Foreseeing from small pieces where a 2-RDM bound needs help: one C=C bond and one C–H σ bond of ethenethiol

Ethenethiol (C₂H₄S, SMILES C=CS, with its heavy atoms numbered from the left). Bond lengths in Å: C1–C2 1.32; C2–H6 1.08. We keep 6 electrons in 6 localized RHF/def2-SVP orbitals, and freeze the other 26. Filled in the mean field: 1 = σ(C1–C2), 2 = σ(C2–H6), 3 = π(C1–C2). Empty: 4 = π*(C1–C2), 5 = σ*(C2–H6), 6 = σ*(C1–C2).

H = Σ h_pq E_pq + ½ Σ (pq|rs)(E_pq E_rs − δ_qr E_ps), where E_pq = a_p†a_q + b_p†b_q, and a and b annihilate up and down electrons. Our bounds are for this finite model, defined by these rounded integrals, with h_pq = h_qp, (pq|rs) = (qp|rs) = (rs|pq) and all others zero. Repulsion integrals under 8 were replaced by their mean field. All energies are in millihartree.
h11 = −3452, h22 = −2942, h33 = −2546, h44 = −2314, h55 = −2056, h66 = −2118, h12 = −117, h15 = −33, h16 = 159, h25 = −339, h26 = 68, h34 = 222, h56 = 49
(11|11) = 769, (11|22) = 411, (11|33) = 521, (11|44) = 514, (11|55) = 427, (11|66) = 686, (22|22) = 706, (22|33) = 368, (22|44) = 400, (22|55) = 645, (22|66) = 421, (33|33) = 453, (33|44) = 459, (33|55) = 367, (33|66) = 501, (44|44) = 491, (44|55) = 400, (44|66) = 521, (55|55) = 645, (55|66) = 435, (66|66) = 671
(12|12) = 14, (13|13) = 68, (14|14) = 24, (15|15) = 19, (16|16) = 142, (23|23) = 17, (24|24) = 25, (25|25) = 153, (26|26) = 19, (34|34) = 133, (35|35) = 11, (36|36) = 29, (45|45) = 19, (46|46) = 41, (56|56) = 22
(11|15) = −10, (11|25) = 104, (11|26) = −28, (11|34) = −8, (22|12) = 23, (22|15) = 26, (22|16) = −85, (22|25) = 9, (22|34) = −113, (33|25) = 73, (33|26) = −16, (44|16) = −8, (44|25) = 89, (44|26) = −11, (44|34) = −11, (55|12) = 16, (55|15) = 18, (55|16) = −93, (55|34) = −110, (66|15) = −8, (66|25) = 108, (66|26) = −21
(12|15) = 15, (12|16) = −11, (12|26) = −11, (12|34) = −10, (12|56) = −13, (13|23) = 11, (13|24) = −18, (13|35) = 8, (13|45) = −13, (13|46) = 48, (14|23) = −9, (14|24) = 8, (14|36) = 26, (14|45) = 8, (15|26) = −12, (15|56) = −18, (16|25) = −38, (16|26) = −9, (16|34) = 105, (23|24) = −20, (23|35) = 11, (23|36) = −8, (23|45) = −15, (23|46) = 8, (24|35) = −14, (24|45) = 19, (24|46) = −13, (25|34) = −37, (25|56) = 10, (26|34) = −10, (26|56) = 17, (35|45) = −14, (45|46) = −10

We want to raise a lower bound on the energy E of the lowest singlet. In a large molecule, trying every condition would be too slow. Can small pieces of it, as in the method of increments, tell us which to add? The variational 2-RDM (two-electron reduced density matrix) lower bound, or bootstrap, is a semidefinite program. Its unknowns are the one- and two-body moments (expectation values), and it minimizes ⟨H⟩ under conditions that the true state meets. The moments that it finds, the minimizer, need not be those of any state. They can be taken real, and averaged over spin rotations and the changes of orbitals' signs that leave H unchanged. We start with the sum rules ⟨N⟩ = 6, ⟨E_pq N⟩ = 6⟨E_pq⟩ and ⟨S²⟩ = 0, and with ⟨O†O⟩ ≥ 0 for every O that removes two electrons (the P condition), adds two (Q) or moves one (G). At each step we try several further conditions, and keep the cheapest that gains at least two thirds as much as the best.

For orbital 1, say, α1 = a1†a1, β1 = b1†b1, α1′ = 1 − α1, n1 = E11, m1 = 2 − n1, S1 is its spin, and z1, s1 and d1 project on zero, single and double occupation. A configuration lists the number of electrons in each orbital. The upper bound comes from a truncated configuration-interaction (CI) trial state, here multireference CISD (up to two electrons moved from 222000 or 220200), at −11014.148. Its main configurations, with their weights rounded down, are 222000 95.2%, 220200 2.7%, 121101 0.72%, 202020 0.66%, 022002 0.23%, 211110 0.15%. We build several such states with the help of full CI, which is affordable here, and pick one with a small error. Full CI also guides the search, by showing how much is left to gain. Numbers are computed in floating point unless they are called proved. Proved bounds are rounded outwards. Unproved energies and gains can be off by 1 in their last digit, as we round them so that they add up. Working uses the printed numbers, an expectation value given without working uses the unrounded moments, and a 0 may be a small number rounded.

We group each empty orbital with the filled one with which it has the largest exchange integral (pq|pq), which gives {1,6}, {2,5} and {3,4}. A piece is a few of these groups, with the other orbitals frozen at their mean-field occupations. P, Q and G are exact for two electrons or two holes, so the error starts with pairs of groups. We compare them with the lowest singlet of each such piece that has two to four empty orbitals.
piece | filled orbitals | largest integral that excites both | gap
{1,2,5,6} | σ(C1–C2) and σ(C2–H6) | (16|25) = −38 | 0.661
{1,3,4,6} | σ(C1–C2) and π(C1–C2) | (16|34) = 105 | 0.931
{2,3,4,5} | σ(C2–H6) and π(C1–C2) | (25|34) = −37 | 1.575
If these errors simply added, the whole bound's would be 3.167.

Step 1. P, Q and G give −11018.863, which leaves a gap of 4.715. We show a few of the moments, rounded, in units of 10⁻⁴. We mostly pick ones that differ a lot from the trial state's, or that a test below depends on.
moment | meaning | trial state | minimizer
d5 | σ*(C2–H6) doubly occupied | 70 | 92
d6 | σ*(C1–C2) doubly occupied | 28 | 37
m2m3 | holes in σ(C2–H6) times holes in π(C1–C2) | 28 | 98
m2n4 | holes in σ(C2–H6) times electrons in π*(C1–C2) | 34 | 105
S1·S5 | spin correlation of σ(C1–C2) and σ*(C2–H6) | 1 | 6
S4·S6 | spin correlation of π*(C1–C2) and σ*(C1–C2) | −34 | −44
E52² | a pair from σ(C2–H6) to σ*(C2–H6) | −1645 | −1820
Against the trial state, the minimizer changes the terms of H that move no electrons by +6.33. Among the others, it saves most on moving a pair from σ(C2–H6) to σ*(C2–H6) (−2.67), then two electrons from σ(C1–C2) and π(C1–C2) to π*(C1–C2) and σ*(C1–C2) (−2.39), then a pair from π(C1–C2) to π*(C1–C2) (−1.60).
With K = n4 + n5 + n6 electrons excited, ⟨K(K − 1)⟩/⟨K⟩ would be 1 for double excitations alone. It is 1.04 in the trial state and 1.33 in the minimizer, whose excitations come in larger bunches.

To find the numbered tests, we scan thousands of simple inequalities at the minimizer, and pick a few that it breaks, favouring short ones with a large estimated gain.

(1) The spin of σ*(C1–C2) can't pair fully with σ(C1–C2) and π*(C1–C2) at once. They have spin j ≤ 1, and its product with a spin ½ is at least −(j + 1)/2. So S6·(S1 + S4) ≥ −s6.
⟨s6 + S1·S6 + S4·S6⟩ = 76 + (−45) + (−44) = −13, which is impossible. The trial state gives 4.4.

(2) W = S4·S5 − S1·S5 vanishes unless σ*(C2–H6) has an unpaired electron. If only orbital 4 has one too, W ≥ −¾, and if only 1 has, W ≥ −¼. If both have, W is 0 in the quartet and ±½√3 in the doublets. So, rounding down, W ≥ −⅞ s5.
⟨⅞ s5 + S4·S5 − S1·S5⟩ = ⅞(6) + (−12) − 6 = −12.75, which is impossible. The trial state gives 6.

Erdahl's T1 condition is ⟨O†O + OO†⟩ ≥ 0 for any sum O of products of three annihilators. The three-body terms cancel. T2 is like T1, but for products of a creator followed by two annihilators. Braces limit O to some orbitals. Doublet or quartet limits O to that spin. We can ask that a few orbitals have a positive reduced density matrix, with only the electron numbers and spins that the other orbitals can complete. Its higher moments are new unknowns, shared with any other condition on those orbitals.
A condition's cost is its number of Lagrange multipliers: one for an equation or inequality, and r(r + 1)/2 for each spin block with r rows, which makes 2034 for P, Q and G. Its gain is the rise in the bound when we add it and solve again. Its gain in its piece is defined in the same way, for the piece made of its own orbitals, with the conditions kept so far that lie there.
condition | cost | gain in its piece | gain
T1 on {1,2,5,6} | 220 | 0.649 | 1.002
T1 on {1,3,4,6} | 220 | 0.714 | 0.669
T1 on {2,3,4,5} | 220 | 1.533 | 1.268
quartet T2 on {1,2,5,6} | 300 | 0.649 | 0.435
quartet T2 on {1,3,4,6} | 300 | 0.714 | 0.665
density matrix of {2,3,4,5} | 860 | 1.575 | 1.584
We keep T1 on {2,3,4,5}, and the gap falls to 3.447.

Step 2.
moment | meaning | trial state | minimizer
d5 | σ*(C2–H6) doubly occupied | 70 | 81
z2 | σ(C2–H6) empty | 71 | 81
m1m2 | holes in σ(C1–C2) times holes in σ(C2–H6) | 6 | 84
m1n5 | holes in σ(C1–C2) times electrons in σ*(C2–H6) | 8 | 92
E61E43 | electrons from σ(C1–C2) to σ*(C1–C2) and from π(C1–C2) to π*(C1–C2) | −1502 | −1616
⟨K(K − 1)⟩/⟨K⟩ is 1.30, against 1.04 in the trial state.

The negative eigenvalues of the whole T1 matrix, over spin orbitals, add up to −604 in those units, with most weight on products of the orbitals 125 (8%), 346 (6%), 256 (6%) and 136 (6%). Those of T2 add up to −2858, led by 1†34 (3%), 4†16 (3%), 3†16 (3%) and 4†25 (3%).

(3) X = β4 + β5 − α5 takes integer values, so X(X − 1) ≥ 0.
⟨½X(X − 1)⟩ = ⟨α5 − β4α5 + β4β5 − α5β5⟩ = 89 − 19 + 8 − 81 = −3, which is impossible. The trial state gives 3.1.

(4) W = S2·S3 − S2·S6 vanishes unless σ(C2–H6) has an unpaired electron. If only orbital 3 has one too, W ≥ −¾, and if only 6 has, W ≥ −¼. If both have, W is 0 in the quartet and ±½√3 in the doublets. So, rounding down, W ≥ −⅞ s2.
⟨⅞ s2 + S2·S3 − S2·S6⟩ = ⅞(20) + (−17) − 10 = −9.5, which is impossible. The trial state gives 8.6.

T2′ extends T2 by letting each of its two squares add its own single annihilators, on any of the same orbitals, to O.
condition | cost | gain in its piece | gain
T1 on {1,2,5,6} | 220 | 0.649 | 0.828
T1 on {1,3,4,6} | 220 | 0.714 | 0.319
quartet T2 on {2,3,4,5} | 300 | 0.000 | 0.212
density matrix of {2,3,4,5} | 860 | 0.041 | 0.316
T2′ on {1,2,5,6} | 2928 | 0.661 | 1.113
T2′ on {1,3,4,6} | 2928 | 0.930 | 0.580
We keep T1 on {1,2,5,6}, and the gap falls to 2.619.

Step 3.
moment | meaning | trial state | minimizer
z1 | σ(C1–C2) empty | 27 | 36
m1m2 | holes in σ(C1–C2) times holes in σ(C2–H6) | 6 | 50
m1n5 | holes in σ(C1–C2) times electrons in σ*(C2–H6) | 8 | 45
S1·S4 | spin correlation of σ(C1–C2) and π*(C1–C2) | 18 | 25
E61E43 | electrons from σ(C1–C2) to σ*(C1–C2) and from π(C1–C2) to π*(C1–C2) | −1502 | −1564

(5) The spin of π*(C1–C2) can couple to σ(C1–C2) only while that holds one electron, and S1·S4 is −¾ in a singlet and ¼ in a triplet. So S1·S4 ≤ ¼ s1.
⟨¼ s1 − S1·S4⟩ = ¼(78) − 25 = −5.5, which is impossible. The trial state gives 1.8.

condition | cost | gain in its piece | gain
quartet T2 on {2,3,4,5} | 300 | 0.000 | 0.014
density matrix of {1,2,5,6} | 860 | 0.012 | 0.669
density matrix of {1,3,4,6} | 860 | 0.931 | 0.325
T2′ on {1,2,5,6} | 2928 | 0.012 | 0.290
T2′ on {1,3,4,6} | 2928 | 0.930 | 0.251
The last addition has cut the gain of quartet T2 on {2,3,4,5} from 0.212 to 0.014. We keep the density matrix of {1,2,5,6}, and the gap falls to 1.950.

Step 4.
moment | meaning | trial state | minimizer
n4 | electrons in π*(C1–C2) | 664 | 699
m1n6 | holes in σ(C1–C2) times electrons in σ*(C1–C2) | 182 | 212
m3n4 | holes in π(C1–C2) times electrons in π*(C1–C2) | 1227 | 1315
E43² | a pair from π(C1–C2) to π*(C1–C2) | −3304 | −3404
E61² | a pair from σ(C1–C2) to σ*(C1–C2) | −999 | −1106
Against the trial state, the minimizer changes the terms of H that move no electrons by +3.73. Among the others, it saves most on moving a pair from σ(C1–C2) to σ*(C1–C2) (−1.52), then a pair from π(C1–C2) to π*(C1–C2) (−1.32), then two electrons from σ(C1–C2) and π(C1–C2) to π*(C1–C2) and σ*(C1–C2) (−0.93).

The negative eigenvalues of T1 add up to −160, led by 346 (11%), 134 (10%), 136 (10%) and 344 (7%). Those of T2 add up to −796, led by 3†34 (7%), 4†34 (6%), 4†16 (5%) and 1†34 (4%).

(6) This tests the amplitude for moving two electrons from π(C1–C2) and π*(C1–C2) to σ(C1–C2) and σ*(C1–C2) with the T1 operators u = a3b3a4, v = a1b3a6 and w = a2b2a4, writing (u,v) for ⟨u†v + vu†⟩.
(u,u) = ⟨α3β3α4 + α3′β3′α4′⟩ = ⟨α4 + α3′β3′ − α3′α4 − β3′α4⟩ = 349 + 310 − 340 − 317 = 2
(v,v) = ⟨α1β3α6 + α1′β3′α6′⟩ = ⟨α6 + α1′β3′ − α1′α6 − β3′α6⟩ = 74 + 35 − 67 − 32 = 10
(w,w) = ⟨α2β2α4 + α2′β2′α4′⟩ = ⟨α4 + α2′β2′ − α2′α4 − β2′α4⟩ = 349 + 75 − 9 − 12 = 403
(u,v) = ⟨a1†a6†a4a3⟩ = −6
(u,w) = ⟨a3†b3†b2a2⟩ = 22
(v,w) = 0
For O = 15u + 8v − w, (O,O) = 225(2) + 64(10) + 403 + 240(−6) − 30(22) − 16(0) = −607, which is impossible. The trial state gives 167.

condition | cost | gain in its piece | gain
T1 on {1,3,4,6} | 220 | 0.714 | 0.206
quartet T2 on {2,3,4,5} | 300 | 0.000 | 0.001
density matrix of {1,3,4,6} | 860 | 0.931 | 0.543
T2′ on {1,2,5,6} | 2928 | 0.000 | 0.000
T2′ on {2,3,4,5} | 2928 | 0.039 | 0.053
The last addition has raised the gain of the density matrix of {1,3,4,6} from 0.325 to 0.543. We keep the density matrix of {1,3,4,6}, and the gap falls to 1.407.

Step 5.
moment | meaning | trial state | minimizer
m2n4 | holes in σ(C2–H6) times electrons in π*(C1–C2) | 34 | 68
m2n5 | holes in σ(C2–H6) times electrons in σ*(C2–H6) | 298 | 318
n4n5 | electrons in π*(C1–C2) times electrons in σ*(C2–H6) | 26 | 60
E32² | a pair from σ(C2–H6) to π(C1–C2) | 48 | 63
E61E43 | electrons from σ(C1–C2) to σ*(C1–C2) and from π(C1–C2) to π*(C1–C2) | −1502 | −1578

(7) This tests the amplitude for moving a pair from σ(C2–H6) to π(C1–C2) with the T1 operators u = a2b2a5, v = a1b1a5 and w = a3b3a5.
(u,u) = ⟨α2β2α5 + α2′β2′α5′⟩ = ⟨α5 + α2′β2′ − α2′α5 − β2′α5⟩ = 86 + 76 − 82 − 77 = 3
(v,v) = ⟨α1β1α5 + α1′β1′α5′⟩ = ⟨α5 + α1′β1′ − α1′α5 − β1′α5⟩ = 86 + 29 − 3 − 4 = 108
(w,w) = ⟨α3β3α5 + α3′β3′α5′⟩ = ⟨α5 + α3′β3′ − α3′α5 − β3′α5⟩ = 86 + 291 − 13 − 16 = 348
(u,v) = ⟨a2†b2†b1a1⟩ = 12
(u,w) = ⟨a3†b3†b2a2⟩ = 32
(v,w) = ⟨a3†b3†b1a1⟩ = 24
For O = 13u − v − w, (O,O) = 169(3) + 108 + 348 − 26(12) − 26(32) + 2(24) = −133, which is impossible. The trial state gives 41.

condition | cost | gain in its piece | gain
T1 on {1,3,4,6} | 220 | 0.000 | 0.000
quartet T2 on {1,2,5,6} | 300 | 0.000 | 0.000
quartet T2 on {1,3,4,6} | 300 | 0.000 | 0.000
quartet T2 on {2,3,4,5} | 300 | 0.000 | 0.013
density matrix of {2,3,4,5} | 860 | 0.041 | 0.286
T2′ on {1,2,5,6} | 2928 | 0.000 | 0.000
We keep the density matrix of {2,3,4,5}, and the gap falls to 1.121.

In one more step we solve with 2 conditions, but find none that narrows the gap, so we stop.

At three of the five steps, a condition with the largest gain in its piece also gained most in the whole. These five additions cost 3020. Leaving out each addition in turn would lose 0.000, 0.000, 1.032, 0.670 and 0.286. So T1 on {2,3,4,5}, for one, could now be dropped. For comparison, P, Q and G would leave 1.121 with all of T1 at a cost of 2695, or 0.497 with all of T2′ at a cost of 30201.

For the conditions that we kept, the Lagrange multipliers write H as a constant plus terms with nonnegative expectation values (a sum-of-squares certificate, too long to print). Rounding them and the trial state, checking in exact arithmetic and rounding the result outwards proves −11015.270 ≤ E ≤ −11014.148.
Evaluating the certificate in the trial state shows where the remaining gap is, rounded so as to add up: 0.051 in P, 0.109 in Q, 0.704 in G, 0.057 in the density matrix of {1,2,5,6}, 0.116 in the density matrix of {1,3,4,6} and 0.084 in the density matrix of {2,3,4,5}. The other conditions have under 0.001 each. Full CI gives −11014.564, so 0.416 of the gap is the trial state's own error.